A one-dimensional mixture of one Bose gas and three Fermi gases with contact repulsion

Spinless particles fill an infinite line, with ħ = 1, total density 1 and pair potentials λc δ(x − x′). We bound the ground-state energy per particle, E, at λ = 0.02, 0.1, 0.5 and 10.

Species | Density | Mass | c with A | c with B | c with C | c with D
A (boson) | 0.1 | 1 | 8 | 1 | 8 | 0
B (fermion) | 0.1 | 5 | 1 | – | 2 | 0
C (fermion) | 0.7 | 1 | 8 | 2 | – | 3
D (fermion) | 0.1 | 4 | 0 | 0 | 3 | –

Bounds on E and e(γ) are rounded outwards (lower ones down, upper ones up). Gaps come from the printed numbers.

A Lieb–Liniger gas of density n, inverse mass μ and coupling g has the energy density μn³e(γ)/2, with γ = g/(μn). Here e rises from γ at weak coupling to π²/3, and is enclosed from its integral equation, at the unrounded γ. The lowest state of any symmetry is bosonic, so this is a lower bound for any set of species that share μ and g. Split H into such pieces, where the μ's of those that hold a species add to at most its 1/mass, and the g's of those that hold a pair to at most its λc. The pieces' energies add to a lower bound. Like fermions never meet, so their coupling counts as ∞.

λ | Piece | n | μ | g | γ | e(γ) ≥ | Energy
0.02 | ABC | 0.9 | 0.0023 | 0.02 | 9.66 | 2.2862 | 0.00192
0.02 | AC | 0.8 | 0.009 | 0.14 | 19.4 | 2.7104 | 0.00624
0.02 | BC | 0.8 | 0.0013 | 0.02 | 19.2 | 2.7050 | 0.00090
0.02 | CD | 0.8 | 0.0039 | 0.06 | 19.2 | 2.7050 | 0.00270
0.02 | B | 0.1 | 0.1964 | ∞ | ∞ | 3.2898 | 0.00032
0.02 | C | 0.7 | 0.9835 | ∞ | ∞ | 3.2898 | 0.55489
0.02 | D | 0.1 | 0.2461 | ∞ | ∞ | 3.2898 | 0.00040
So E ≥ 0.5673.
0.1 | ABC | 0.9 | 0.011 | 0.1 | 10.1 | 2.3178 | 0.0093
0.1 | AC | 0.8 | 0.045 | 0.7 | 19.4 | 2.7104 | 0.0312
0.1 | BC | 0.8 | 0.0064 | 0.1 | 19.5 | 2.7126 | 0.0044
0.1 | CD | 0.8 | 0.019 | 0.3 | 19.7 | 2.7177 | 0.0132
0.1 | B | 0.1 | 0.1826 | ∞ | ∞ | 3.2898 | 0.0003
0.1 | C | 0.7 | 0.9186 | ∞ | ∞ | 3.2898 | 0.5183
0.1 | D | 0.1 | 0.231 | ∞ | ∞ | 3.2898 | 0.0004
So E ≥ 0.577.
0.5 | ABC | 0.9 | 0.057 | 0.5 | 9.75 | 2.292 | 0.0476
0.5 | AC | 0.8 | 0.22 | 3.5 | 19.9 | 2.721 | 0.1532
0.5 | BC | 0.8 | 0.032 | 0.5 | 19.5 | 2.712 | 0.0222
0.5 | CD | 0.8 | 0.096 | 1.5 | 19.5 | 2.712 | 0.0667
0.5 | B | 0.1 | 0.111 | ∞ | ∞ | 3.289 | 0.0002
0.5 | C | 0.7 | 0.595 | ∞ | ∞ | 3.289 | 0.3356
0.5 | D | 0.1 | 0.154 | ∞ | ∞ | 3.289 | 0.0003
So E ≥ 0.625.
10 | ABC | 0.9 | 0.2 | 10 | 55.6 | 3.065 | 0.2234
10 | AC | 0.8 | 0.57 | 69.6 | 153 | 3.205 | 0.4677
10 | CD | 0.8 | 0.23 | 30 | 163 | 3.210 | 0.1890
10 | A | 0.1 | 0.23 | 0.4 | 17.4 | 2.653 | 0.0003
10 | D | 0.1 | 0.02 | ∞ | ∞ | 3.289 | 0.00003
So E ≥ 0.880. Unused coupling: AC 0.4, BC 10.

From above, a group of species shares one Lieb–Liniger wavefunction, with μ averaged over its particles and g over its pairs. Groups that overlap are independent, and add the mean field λc n n′ for each two of their species. Separate domains divide the line; n is then the density inside one, and its energy is weighted by its share.

λ | Group | Domain (share) | n | μ | g | γ | e(γ) ≤ | Energy
0.02 | A | 1 (1) | 0.1 | 1 | 0.16 | 1.60 | 0.9024 | 0.00045
0.02 | B | 1 (1) | 0.1 | 0.2 | ∞ | ∞ | 3.290 | 0.00033
0.02 | C | 1 (1) | 0.7 | 1 | ∞ | ∞ | 3.290 | 0.56424
0.02 | D | 1 (1) | 0.1 | 0.25 | ∞ | ∞ | 3.290 | 0.00041
Mean field adds 0.01840, so E ≤ 0.5839.
0.1 | A | 1 (1) | 0.1 | 1 | 0.8 | 8.00 | 2.1465 | 0.00107
0.1 | B | 1 (1) | 0.1 | 0.2 | ∞ | ∞ | 3.2899 | 0.00033
0.1 | C | 1 (1) | 0.7 | 1 | ∞ | ∞ | 3.2899 | 0.56422
0.1 | D | 1 (1) | 0.1 | 0.25 | ∞ | ∞ | 3.2899 | 0.00041
Mean field adds 0.09200, so E ≤ 0.659.
0.5 | A | 1 (0.13) | 10/13 | 1 | 4 | 5.20 | 1.8013 | 0.0533
0.5 | B | 1 (0.13) | 10/13 | 0.2 | ∞ | ∞ | 3.2899 | 0.0195
0.5 | D | 1 (0.13) | 10/13 | 0.25 | ∞ | ∞ | 3.2899 | 0.0243
0.5 | C | 2 (0.87) | 70/87 | 1 | ∞ | ∞ | 3.2899 | 0.7454
Mean field adds 0.0385, so E ≤ 0.881.
10 | A | 1 (0.12) | 5/6 | 1 | 80 | 96.0 | 3.158 | 0.1097
10 | D | 1 (0.12) | 5/6 | 0.25 | ∞ | ∞ | 3.290 | 0.0286
10 | B | 2 (0.07) | 10/7 | 0.2 | ∞ | ∞ | 3.290 | 0.0671
10 | C | 3 (0.81) | 70/81 | 1 | ∞ | ∞ | 3.290 | 0.8600
So E ≤ 1.066.

Method | λ = 0.02 | λ = 0.1 | λ = 0.5 | λ = 10
E ≥, pieces of one species (0.1 s per λ) | 0.5654 | 0.566 | 0.566 | 0.566
E ≥, pieces of up to two species (0.07 s) | 0.5671 | 0.575 | 0.618 | 0.822
E ≥, pieces of up to three species (0.09 s) | 0.5673 | 0.577 | 0.625 | 0.880
E ≥, pieces of up to four species (0.08 s) | 0.5673 | 0.577 | 0.625 | 0.880
E ≤, all independent | 0.5839 | 0.659 | 1.027 | 9.767
E ≤, one group | 1.3900 | 1.390 | 1.390 | 1.390
E ≤, all apart | 0.9875 | 1.069 | 1.188 | 1.283
E ≤, best grouping | 0.5839 | 0.659 | 0.881 | 1.066
best gap/upper bound | 2.8% | 12% | 29% | 17%